Certifying the spin gap of an acyclic C₁₂H₁₄ hydrocarbon in the Pariser–Parr–Pople model

The molecule is C₁₂H₁₄, with the SMILES C=CC=CC(C=C)=C(C=C)C=C. Its 12 carbons, numbered in that order, have one π orbital each, and the 11 bonds are 1–2–…–7, 8–9–10, 11–12, 5–8 and 8–11. The Hamiltonian is H = −t Σ hᵢⱼ + U Σ nᵢ↑nᵢ↓ + Σ Vᵢⱼ(nᵢ − 1)(nⱼ − 1), where hᵢⱼ = Σσ (c†ᵢσ cⱼσ + h.c.) hops along a bond. Here t = 2.4 eV and U = 11.13 eV. The geometry is idealized as flat, with bonds of 1.4 Å and 120° angles; 1–2–3–4, 2–3–4–5, 3–4–5–8, 4–5–6–7, 4–5–8–9, 5–8–9–10 and 5–8–11–12 are trans. The last sum has each pair of atoms once. At r Å apart, Vᵢⱼ is the Mataga–Nishimoto form U/(1 + Ur/14.4) rounded to 0.01 eV, which at the shortest distances gives 5.35 eV at 1.40 Å, 3.87 eV at 2.425 Å and 3.52 eV at 2.80 Å.

For 12 π electrons in this finite lattice model, E(S) is the lowest energy with total spin S. Which spin lies lowest, and by how much?

Bounds are rounded outwards (lower ones down, upper ones up). Gaps and percentages come from the rounded numbers.

The Hückel levels are ±5.249, ±3.966, ±3.236, ±2.400, ±1.856 and ±0.637 eV, so 12 free electrons close a shell below a gap of 1.274 eV. Atom by atom, the frontier orbitals are (0.39, 0.10, −0.36, −0.20, 0.31, −0.09, −0.33, 0.37, −0.10, −0.39, −0.10, −0.39) at −0.637 eV and (0.39, −0.10, −0.36, 0.20, 0.31, 0.09, −0.33, −0.37, −0.10, 0.39, −0.10, 0.39) at 0.637 eV. Atoms 1, 3, 5, 7, 9 and 11 form one sublattice, against six in the other, so Ovchinnikov's rule suggests S = 0. The table has the first four of the seven possible spins.

S | multiplets | free electrons | E(S) ≤ (Lanczos vector)
0 | 226,512 | −34.69 | −20.604
1 | 382,239 | −33.41 | −19.802
2 | 196,625 | −29.70 | −17.561
3 | 44,044 | −24.90 | −14.665

The trial states suggest Δ = E(1) − E(0) ≈ 0.802 eV, but a positive lower bound on Δ needs a lower bound on E(1) above −20.604 eV. We minimize ⟨H⟩ over moments for which ⟨A†B⟩ is a positive semidefinite matrix, and verify the dual solution in interval arithmetic. The sector enters as ⟨A†Z⟩ = 0 for Z = Σnᵢ − 12 and the total Sᶻ − S and S⁺, which annihilate a multiplet's top state. Moments are averaged over particle–hole conjugation. Rung 0 draws A and B from 1, cᵢσ, nᵢ, nᵢ↑nᵢ↓, cᵢ↑cᵢ↓ and the spins Sᵢ, and each later rung adds a family, all together with adjoints, spin-rotated images and i ↔ j.

rung | added | moments | seconds | E(0) ≥ | E(1) ≥ | Δ ≥ | Δ ≤
0 | – | 312 and 552 | 0.4 | −34.688 | −33.414 | −12.810 | 14.886
1 | nᵢ↓cᵢ↑ on the 12 atoms | 408 and 750 | 0.6 | −23.812 | −22.951 | −2.347 | 4.010
2 | c†ᵢσ cⱼσ′ and cᵢσ cⱼσ′ on the 11 bonds | 812 and 1735 | 4.4 | −21.984 | −20.976 | −0.372 | 2.182
3 | Sᶻᵢcⱼ↑ + S⁻ᵢcⱼ↓ on the 11 bonds | 1118 and 2347 | 9.2 | −21.314 | −20.507 | 0.097 | 1.512
4 | nᵢcⱼ↑ on the 11 bonds | 1596 and 3315 | 25 | −21.209 | −20.375 | 0.229 | 1.407

Rung 3 is the first to prove Δ > 0, and the last bracket is 147% as wide as the expected gap. For the other spins, rung 2 without the condition on S⁺ gives E(S) ≥ −18.620 eV for all S ≥ 2. So the ground state is a singlet, as the sublattice count suggested, and these bounds put every other spin at least 0.229 eV higher. The differences of each rung's two lower bounds, 0.861, 1.008, 0.807 and 0.834 eV from rung 1 on, are only estimates. At rung 2, a rotation-invariant mixture with only ⟨S²⟩ ≥ 2 has 812 moments and gives E(1) ≥ −21.740 eV, a loss of 0.764 eV. Keeping Sᶻ = 1 but dropping the condition on S⁺ gives −20.988 eV, a loss of 0.012 eV.

Some uncertified moments at rung 4, beside the trial states', are:

moment | S = 0, optimum | S = 0, trial | S = 1, optimum | S = 1, trial
⟨Sᶻ₁⟩ | 0.000 | 0.000 | 0.200 | 0.205
⟨Sᶻ₂⟩ | 0.000 | 0.000 | −0.022 | −0.063
⟨Sᶻ₃⟩ | 0.000 | 0.000 | 0.142 | 0.189
⟨Sᶻ₄⟩ | 0.000 | 0.000 | 0.035 | −0.018
⟨Sᶻ₅⟩ | 0.000 | 0.000 | 0.086 | 0.112
⟨Sᶻ₆⟩ | 0.000 | 0.000 | −0.013 | −0.038
⟨Sᶻ₇⟩ | 0.000 | 0.000 | 0.137 | 0.138
⟨Sᶻ₈⟩ | 0.000 | 0.000 | 0.147 | 0.179
⟨h₁₂⟩ | 1.454 | 1.534 | 1.288 | 1.369
⟨h₂₃⟩ | 0.928 | 0.822 | 1.057 | 1.011
⟨h₃₄⟩ | 1.318 | 1.393 | 1.091 | 1.050
⟨h₄₅⟩ | 0.959 | 0.843 | 1.113 | 1.175
⟨h₅₆⟩ | 0.836 | 0.770 | 0.934 | 0.885
⟨h₅₈⟩ | 1.083 | 1.168 | 0.757 | 0.623
⟨h₆₇⟩ | 1.517 | 1.559 | 1.393 | 1.451
⟨h₈₉⟩ | 0.885 | 0.789 | 0.985 | 0.982
electrons per orbital at −1.856 | 1.818 | 1.809 | 1.742 | 1.757
electrons per orbital at −0.637 | 1.587 | 1.624 | 1.124 | 1.072
electrons per orbital at 0.637 | 0.413 | 0.376 | 0.876 | 0.928
electrons per orbital at 1.856 | 0.182 | 0.191 | 0.258 | 0.243

For the plain Hubbard model on the same graph, in units of t, the first rungs give these lower bounds on Δ.

model | E(0) ≤ | E(1) ≤ | difference | rung 1 | rung 2 | rung 3
Hubbard, U = 1t | −11.720 | −11.290 | 0.430 | 0.248 | 0.271 | 0.356
Hubbard, U = 2t | −9.514 | −9.155 | 0.359 | −0.133 | −0.030 | 0.173
Hubbard, U = 4t | −6.499 | −6.245 | 0.254 | −0.617 | −0.426 | −0.055